A particle in a polyomino of 22 squares

· A · · · ·
B C D E F ·
G H I J K ·
L M N O P Q
R S T U V ·

A to V are unit squares. Bound the lowest eigenvalue λ of the continuum −∇² in the lettered region, with ψ = 0 on its walls. How is the kinetic energy shared between the directions?

Bounds, including the ranges in percent, are rounded outwards (lower ones down, upper ones up). Gaps and those ranges come from the printed bounds.

Enlarging the region lowers λ, so the enclosing 6×5 box gives λ ≥ π²(1/36 + 1/25) ≥ 0.6689. Rounding it into a disc of the same area 22 also lowers it (Faber–Krahn), so λ ≥ 2.4048²π/22 ≥ 0.8258. Along a wall-to-wall chord of length ℓ, the kinetic energy is at least π²/ℓ² per unit probability. Summed over the axis-parallel chords through a point, 1/ℓ² is 1/36 + 1/25 = 61/900 in M; 1/25 + 1/25 = 2/25 in C, H and S; 1/36 + 1/16 = 13/144 in L, N, O and P; 1/25 + 1/16 = 41/400 in B, D, E, F, G, I, J, K, R, T, U and V; 1/36 + 1 = 37/36 in Q; 1/25 + 1 = 26/25 in A. So λ ≥ 61π²/900 ≥ 0.6689.

The inscribed 5×4 rectangle BCDEFGHIJKLMNOPRSTUV gives λ ≤ 41π²/400 ≤ 1.012. A better trial state mixes the normalized ground states of three rectangles, each extended by zero: u₁ on BCDEFGHIJKLMNOPRSTUV (5×4, level 1.012), u₂ on LMNOPQ (6×1, level 10.15) and u₃ on ACHMS (1×5, level 10.27). Where they overlap, (∫uᵢuⱼ, ∫∇uᵢ·∇uⱼ) is (0.551, 0.492) for u₁u₂; (0.424, 0.336) for u₁u₃; (0.166, 0.112) for u₂u₃. These are rounded to the safe side, and ψ = 100u₁ + u₂ + u₃ has ∫ψ² ≥ 10197.332 and ∫|∇ψ|² ≤ 10306.244, so λ ≤ 1.011.

Hersch's method gives each shared edge its own number p, and adds p∫ψ² over that edge to the energy on one side and −p∫ψ² on the other, which changes nothing in total. Each square then separates into intervals with these Robin coefficients at their ends (∞ at walls), and λ is at least the lowest square's level. The table gives each interval's two coefficients and its ground state, with rounded constants and coordinates measured within the square, and adds up the exact levels, each rounded down.

square | x ends: ground state | y ends: ground state | level ≥
A | (∞, ∞): sin(πx) | (−2.997, ∞): sinh(2.98(1−y)) | 9.869 − 8.891 = 0.978
B | (∞, −1.048): sinh(0.381x) | (−0.595, ∞): sin(1.06(1−y)) | −0.146 + 1.121 = 0.975
C | (1.048, 0.02): cos(0.890x − 0.87) | (−0.667, 2.997): sin(0.430(1−y) + 0.14) | 0.791 + 0.185 = 0.976
D | (−0.02, 0.205): cos(0.413x + 0.048) | (−0.716, ∞): sin(0.897(1−y)) | 0.170 + 0.805 = 0.975
E | (−0.205, 0.866): cos(0.628x + 0.32) | (−0.798, ∞): sin(0.763(1−y)) | 0.394 + 0.582 = 0.976
F | (−0.866, ∞): sin(0.626(1−x)) | (−0.797, ∞): sin(0.765(1−y)) | 0.391 + 0.584 = 0.975
G | (∞, −0.848): sin(0.665x) | (0.034, 0.595): cos(0.730y − 0.047) | 0.442 + 0.533 = 0.975
H | (0.848, −0.194): cos(0.632x − 0.93) | (0.029, 0.667): cos(0.759y − 0.038) | 0.399 + 0.576 = 0.975
I | (0.194, 0.202): cos(0.619x − 0.30) | (0.016, 0.716): cos(0.770y − 0.021) | 0.383 + 0.592 = 0.975
J | (−0.202, 0.782): cos(0.594x + 0.33) | (−0.001, 0.798): cos(0.789y + 0.0013) | 0.352 + 0.623 = 0.975
K | (−0.782, ∞): sin(0.791(1−x)) | (−0.21, 0.797): cos(0.591y + 0.34) | 0.626 + 0.349 = 0.975
L | (∞, −0.865): sin(0.628x) | (0.796, −0.034): cos(0.762y − 0.81) | 0.394 + 0.581 = 0.975
M | (0.865, −0.208): cos(0.624x − 0.95) | (0.794, −0.029): cos(0.766y − 0.80) | 0.389 + 0.586 = 0.975
N | (0.208, 0.18): cos(0.613x − 0.33) | (0.79, −0.016): cos(0.775y − 0.80) | 0.375 + 0.599 = 0.974
O | (−0.18, 0.748): cos(0.602x + 0.29) | (0.777, 0.001): cos(0.783y − 0.78) | 0.362 + 0.612 = 0.974
P | (−0.748, 2.997): sin(0.0643(1−x) + 0.021) | (0.967, 0.21): cos(0.986y − 0.78) | 0.004 + 0.971 = 0.975
Q | (−2.997, ∞): sinh(2.98(1−x)) | (∞, ∞): sin(πy) | −8.891 + 9.869 = 0.978
R | (∞, −0.867): sin(0.623x) | (∞, −0.796): sin(0.767y) | 0.388 + 0.587 = 0.975
S | (0.867, −0.213): cos(0.619x − 0.95) | (∞, −0.794): sin(0.770y) | 0.383 + 0.593 = 0.976
T | (0.213, 0.173): cos(0.611x − 0.34) | (∞, −0.79): sin(0.777y) | 0.373 + 0.604 = 0.977
U | (−0.173, 0.688): cos(0.580x + 0.29) | (∞, −0.777): sin(0.800y) | 0.336 + 0.639 = 0.975
V | (−0.688, ∞): sin(0.938(1−x)) | (∞, −0.967): sin(0.314y) | 0.879 + 0.098 = 0.977

Hence λ ≥ 0.974, set by N and O. Subdividing tightens this. Each row below uses the optimal p on its grid for the lower bound, and Rayleigh–Ritz with piecewise biquadratic functions for the upper one. Graded parts grow as 1:3:5:… from both ends.

parts per side | numbers p | functions | lower | upper | gap/upper | time
1 | 33 | 67 | 0.975 | 0.991 | 1.6% | 8 ms
2 equal | 154 | 309 | 0.9791 | 0.9889 | 0.99% | 20 ms
4 equal | 660 | 1321 | 0.9832 | 0.9880 | 0.49% | 50 ms
8 equal | 2728 | 5457 | 0.9854 | 0.9876 | 0.22% | 0.2 s
8 graded | 2728 | 5457 | 0.98643 | 0.98740 | 0.098% | 0.3 s
16 graded | 11088 | 22177 | 0.98708 | 0.98736 | 0.028% | 1.6 s

The certificate's 0.974 closes 92% of the gap between Faber–Krahn's 0.8258 and the upper bound 0.98736.

Let T be the ground state's kinetic energy along the x axis. Multiplying that term by t is the same as dividing lengths along the axis by √t, and the new level is at most 0.98736 + (t − 1)T.

t | lower | upper | hence
0.25 | 0.68466 | 0.68514 | T ≤ 0.404
0.64 | 0.84660 | 0.84702 | T ≤ 0.391
0.81 | 0.91333 | 0.91378 | T ≤ 0.390
1.21 | 1.0673 | 1.0679 | T ≥ 0.380
1.44 | 1.1547 | 1.1554 | T ≥ 0.380
4 | 2.1009 | 2.1023 | T ≥ 0.371

With 0.98708 ≤ λ ≤ 0.98736, T is 38% to 40% of λ along x (the best trial state has 39.0%).